A spin-6 Bose gas with collision energies 0, 1, 2, 4, 4, 4, 8: bounds for all particle numbers

N bosons of spin f = 6 share one spatial mode, so each has 13 states. With n_F the number of pairs of total spin F = 0, 2, 4, 6, 8, 10, 12,
H = n₂ + 2 n₄ + 4 n₆ + 4 n₈ + 4 n₁₀ + 8 n₁₂.
Bound the ground-state energy E_N for every N, and the energy per pair e = lim 2E_N/N².

Bounds are rounded outwards (lower ones down, upper ones up), and the certificate's constant and x_F terms down. Gaps and percentages come from the printed numbers.

The energy per pair is linear in the fractions x_F of pairs with each F, and any condensate bounds it from above. In one Zeeman state the x_F are squared Clebsch–Gordan coefficients, and the energies are about 8 for |6⟩, 6.087 for |5⟩, 5.640 for |4⟩, 5.438 for |3⟩, 4.929 for |2⟩, 4.608 for |1⟩ and 4.454 for |0⟩. The lowest has x = (1/13, 14/143, 252/2431, 400/3553, 350/2717, 15876/96577, 30492/96577). Among all superpositions of two Zeeman states, the following have the two lowest interior minima. The state √p |4⟩ + √(1 − p) |−4⟩ has at most (908/161) p² + (908/161) (1 − p)² + 5.6879 p(1 − p), which is at most 4.242 at p = 1/2. The state √p |3⟩ + √(1 − p) |−2⟩ has at most 5.4384 p² + 4.9295 (1 − p)² + 6.9052 p(1 − p), which is at most 4.300 at p = 0.427. Varying all 13 amplitudes gives e ≤ 4.195, with x ≈ (0.012, 0.016, 0.234, 0.026, 0.235, 0.287, 0.190).

For k = 1, …, 12, the rank-k multipole's square, N + 2 Σ R_k(F) n_F with the 6j symbol R_k(F) = 13{6 6 F; 6 6 k}, isn't negative. So G_k = Σ R_k(F) x_F ≥ −1/(N − 1), which tends to 0. Minimizing over the x_F under such conditions bounds e from below. Start from e ≥ 0 at x₀ = 1, and each time impose the violated one that gains most. Only the closest runners-up are named, and bounds come from the unrounded minima.
1. G₁ = (−42 x₀ − 39 x₂ − 32 x₄ − 21 x₆ − 6 x₈ + 13 x₁₀ + 36 x₁₂)/42 is −1 there. Imposing G₁ ≥ 0 gives e ≥ 3.054, at x₀ = 13/55 and x₁₀ = 42/55. In its place, G₃ (which was −1.0) would give 1.883, G₅ (which was −1.0) would give 1.199 and G₁₁ (which was −1.0) would give 1.000.
2. G₃ = (−308 x₀ − 184 x₂ + 19 x₄ + 140 x₆ + 58 x₈ − 132 x₁₀ + 121 x₁₂)/308 is −31/55 there. Imposing G₃ ≥ 0 gives e ≥ 4.016, at x₈ = 275/399, x₁₀ = 134/437 and x₁₂ = 2/483. In its place, G₁₁ (which was −0.24) would give 3.249, G₉ (which was −0.21) would give 3.166 and G₂ (which was −0.036) would give 3.109.
3. G₂ = (770 x₀ + 609 x₂ + 280 x₄ − 105 x₆ − 370 x₈ − 275 x₁₀ + 484 x₁₂)/770 is −0.438 there. Imposing G₂ ≥ 0 gives e ≥ 4.152, at x₄ ≈ 0.286, x₈ ≈ 0.226, x₁₀ ≈ 0.307 and x₁₂ ≈ 0.181. In its place, G₆ (which was −0.10) would give 4.069.
4. G₉ = (−9044 x₀ + 4522 x₂ − 3192 x₄ + 1505 x₆ + 2762 x₈ + 349 x₁₀ + 4 x₁₂)/9044 is −0.020 there. Imposing G₉ ≥ 0 gives e ≥ 4.166, at x₂ ≈ 0.014, x₄ ≈ 0.264, x₈ ≈ 0.244, x₁₀ ≈ 0.294 and x₁₂ ≈ 0.184. In its place, G₆ (which was −0.020) would give 4.160.
5. G₆ = (14212 x₀ − 1938 x₂ − 3800 x₄ + 5253 x₆ − 4710 x₈ + 5797 x₁₀ + 484 x₁₂)/14212 is −0.027 there. Imposing G₆ ≥ 0 gives e ≥ 4.176, at x₂ ≈ 0.014, x₄ ≈ 0.254, x₆ ≈ 0.027, x₈ ≈ 0.216, x₁₀ ≈ 0.307 and x₁₂ ≈ 0.182.
All 12 now hold. As Σ x_F = 1,
x₂ + 2 x₄ + 4 x₆ + 4 x₈ + 4 x₁₀ + 8 x₁₂ ≥ 4.1766 + 2.864 G₁ + 2.355 G₃ + 0.6829 G₂ + 0.8052 G₉ + 0.3892 G₆ + 0.7755 x₀,
so for every N, 4.1766 N(N − 1) − 7.0963 N ≤ 2E_N ≤ 4.195 N(N − 1). This certificate is rounded.

Unrounded, the best condensate has, for k ≤ 8, G₁ ≈ 0, G₂ ≈ 0.010, G₃ ≈ 0, G₄ ≈ 0.038, G₅ ≈ 0.16, G₆ ≈ 0.0028, G₇ ≈ 0.075, G₈ ≈ 0.20. With its energy rounded up to 4.195, the excess of 0.0184 over 4.1766 comes from the certificate's terms (multiplier times value in the unrounded state), led by 0.7755·0.0124 for x₀ (52%), 0.6829·0.0101 for G₂ (37%) and 0.3892·0.00285 for G₆ (6%). The other 5% is rounding.

Any q of the bosons have at least the q-particle ground energy, so that energy per pair also bounds e. It can be taken for the plain H, or after subtracting the best multiples of the G_k.
q | levels | e ≥, plain | e ≥, with G_k | gap | time
2 | 7 | 0.000 | 4.176 | 3.8% | 1 ms
3 | 25 | 2.592 | 4.176 | 3.8% | 0.1 s
4 | 86 | 2.776 | 4.176 | 3.8% | 0.4 s
6 | 676 | 3.330 | 4.176 | 3.8% | 2 s
Gaps are shares of 61/13 − 4.195, the gain over the mean pair energy. So 4.176 ≤ e ≤ 4.195. With the energy capped at that upper bound, the linear program proves that the optimal condensate has x₀ ≤ 0.024 and a spin per boson, √(42 G₁), of at most 0.52.

At finite N, the bounds on E_N are:
N | ≥ (same certificate) | ≥ (linear program at this N) | ≤ (diagonalization) | ≤ (condensate)
4 | 10.8 | 15.2 | 16.7 | 25.2
5 | 24.0 | 28.5 | 31.6 | 42.0
6 | 41.3 | 45.6 | 50.0 | 63.0
8 | 88.5 | 92.8 | 101.1 | 117.5
9 | 118.4 | 123.1 | 132.5 | 151.1